Barta bounds for the 6fδ level of FHe¹⁰⁺ at R = 3

An electron in ℝ³ has H = −½Δ − 9/r_A − 2/r_B in atomic units, with A and B fixed 3 apart. With ξ = (r_A+r_B)/3 and η = (r_B−r_A)/3, 6fδ is ρ²e^(2iφ)f(ξ)g(η), in cylindrical ρ and φ, where f has 2 nodes and g has one node. We enclose its energy E without any integral.

Bounds are rounded outwards (lower ones down, upper ones up). Gaps come from the printed bounds.

For E = −(2/9)p², 2r_Ar_B(H−E) acts on fg as the sum of
X = −(ξ²−1)∂² − 6ξ∂ + p²(ξ²−1) − 33ξ and Y = −(1−η²)∂² + 6η∂ + p²(1−η²) − 21η.
X's third eigenvalue α and Y's second β grow with p and cancel at 6fδ, so α + β ≥ 0 at some p proves E ≥ −(2/9)p². Barta's inequality, applied between the nodes, keeps them within the ranges of Xf/f and Yg/g for trial functions with the right numbers of nodes. These ratios have poles unless Xf and Yg vanish at the nodes.

From below, take p = 2.6185, t = (ξ−1)/(ξ+1) in [0,1), and f = (ξ+1)^(3.3014) e^(−2.6185ξ)h(t). Then Xf/f has the term (5.237×6.3014 − 33)ξ ≥ 0.0004318, and the rest is −27.1936 − 17.5020t − [t(1−t)²h″ + (3 − 5.8712t − 7.6028t²)h′]/h. Put h = (t−0.23809)(t−0.45876)exp(∫v dt) with v ≈ 0.3098 − 0.0626t, which makes Xf vanish at 0.23809 and 0.45876. That makes the rest
−8.9834 − 0.1669t + 0.4404t² − 0.3405t³ + 0.0466t⁴ − 0.0039t⁵,
whose turning and end values are −8.9834 at t = 0, −9.0028 at 0.27, −8.9906 at 0.73 and −9.0077 at 1. Adding the ξ term's 0.0004318, α ≥ −9.008.
Put g = (η−0.5801)exp(∫v dη) with v = ℓ + (η−0.5801)(−0.0018), where ℓ ≈ 2.6230 has the least degree that makes Yg vanish at 0.5801. Then Yg/g = 6.8565 − 21η − 6.8565η² − (1−η²)(6.8837 − 0.0094η + (3×10⁻⁶)η²) + 6η(2.6240 − 0.0018η) − (−9.0468 − 5.2459η + 0.0036η²), the last bracket coming from differentiating the factor (η−0.5801). That is
9.0197 − 0.0005η + 0.0127η² − 0.0094η³ + (3×10⁻⁶)η⁴,
whose turning and end values are 9.0423 at η = −1, 9.0196 at 0.02, 9.0226 at 0.88 and 9.0224 at 1. So β ≥ 9.019, α + β ≥ 0.011, and E ≥ −(2/9)(2.6185)² ≥ −1.52368. Here and below, coefficients are shown rounded, but each step and value uses the exact ones.

From above, take p = 2.615, and f = (ξ+1)^(3.309) e^(−2.615ξ)h(t). Then Xf/f has the term (5.23×6.309 − 33)ξ ≤ −0.00393, and the rest is −27.2331 − 17.5675t − [t(1−t)²h″ + (3 − 5.842t − 7.618t²)h′]/h. Put h = (t−0.2388)(t−0.4595)exp(∫v dt) with v ≈ 0.3195 − 0.0760t, which makes Xf vanish at 0.2388 and 0.4595. That makes the rest
−9.0998 − 0.0211t + 0.3101t² − 0.4041t³ + 0.0601t⁴ − 0.0058t⁵,
whose turning and end values are −9.0998 at t = 0, −9.1002 at 0.04, −9.0795 at 0.53 and −9.1605 at 1. Adding the ξ term's −0.00393, α ≤ −9.083.
Put g = (η−0.58)exp(∫v dη) with v = ℓ + (η−0.58)(−0.006), where ℓ ≈ 2.6221 has the least degree that makes Yg vanish at 0.58. Then Yg/g = 6.8382 − 21η − 6.8382η² − (1−η²)(6.8875 − 0.0315η + (4×10⁻⁵)η²) + 6η(2.6255 − 0.006η) − (−9.0536 − 5.2441η + 0.012η²)
= 9.0043 + 0.0289η + 0.0012η² − 0.0315η³ + (4×10⁻⁵)η⁴,
whose turning and end values are 9.0082 at η = −1, 8.9941 at −0.54, 9.0154 at 0.57 and 9.0030 at 1. So β ≤ 9.016, α + β ≤ −0.067, and E ≤ −(2/9)(2.615)² ≤ −1.5196.

At p = 2.6185, α's floor −9.008 becomes −11.52 with the node 0.23809 at 0.22809, −33.52 with the node 0.23809 at 0.24809, −43.81 with the node 0.45876 at 0.44876 and −11.88 with the node 0.45876 at 0.46876. At p = 2.6185, β's floor 9.019 becomes 5.03 with the node 0.5801 at 0.5301, 5.56 with the node 0.5801 at 0.6301 and 9.016 without the coefficient −0.0018. Without (ξ+1)^(3.3014), Xf/f would fall like −17.289ξ and give no bound.

Tuning p, the nodes and the polynomials in the two exponents, of the listed degrees in t and η, gives these bounds on E. It starts from a fit to the finite-difference results below. The slack is how far the floors lie under α and β at the true p.
degrees | lower | upper | gap/(−E) | slack under α, β | time
2, 1 | −1.5232 | −1.5215 | 0.11% | 0.007, 0.005 | 70 ms
2, 2 | −1.52305 | −1.52251 | 0.035% | 0.007, 0.0008 | 70 ms
3, 3 | −1.522799 | −1.522748 | 0.0033% | 8×10⁻⁵, 0.0001 | 80 ms
3, 4 | −1.522795 | −1.522771 | 0.0016% | 8×10⁻⁵, 4×10⁻⁵ | 70 ms
4, 5 | −1.5227911 | −1.5227895 | 0.00011% | 1×10⁻⁵, 5×10⁻⁶ | 90 ms

Finite differences, uncertified, give E ≈ −1.52279 and α = −β ≈ −9.018, with f vanishing at t ≈ 0.238 and 0.459 and g vanishing at η ≈ 0.580.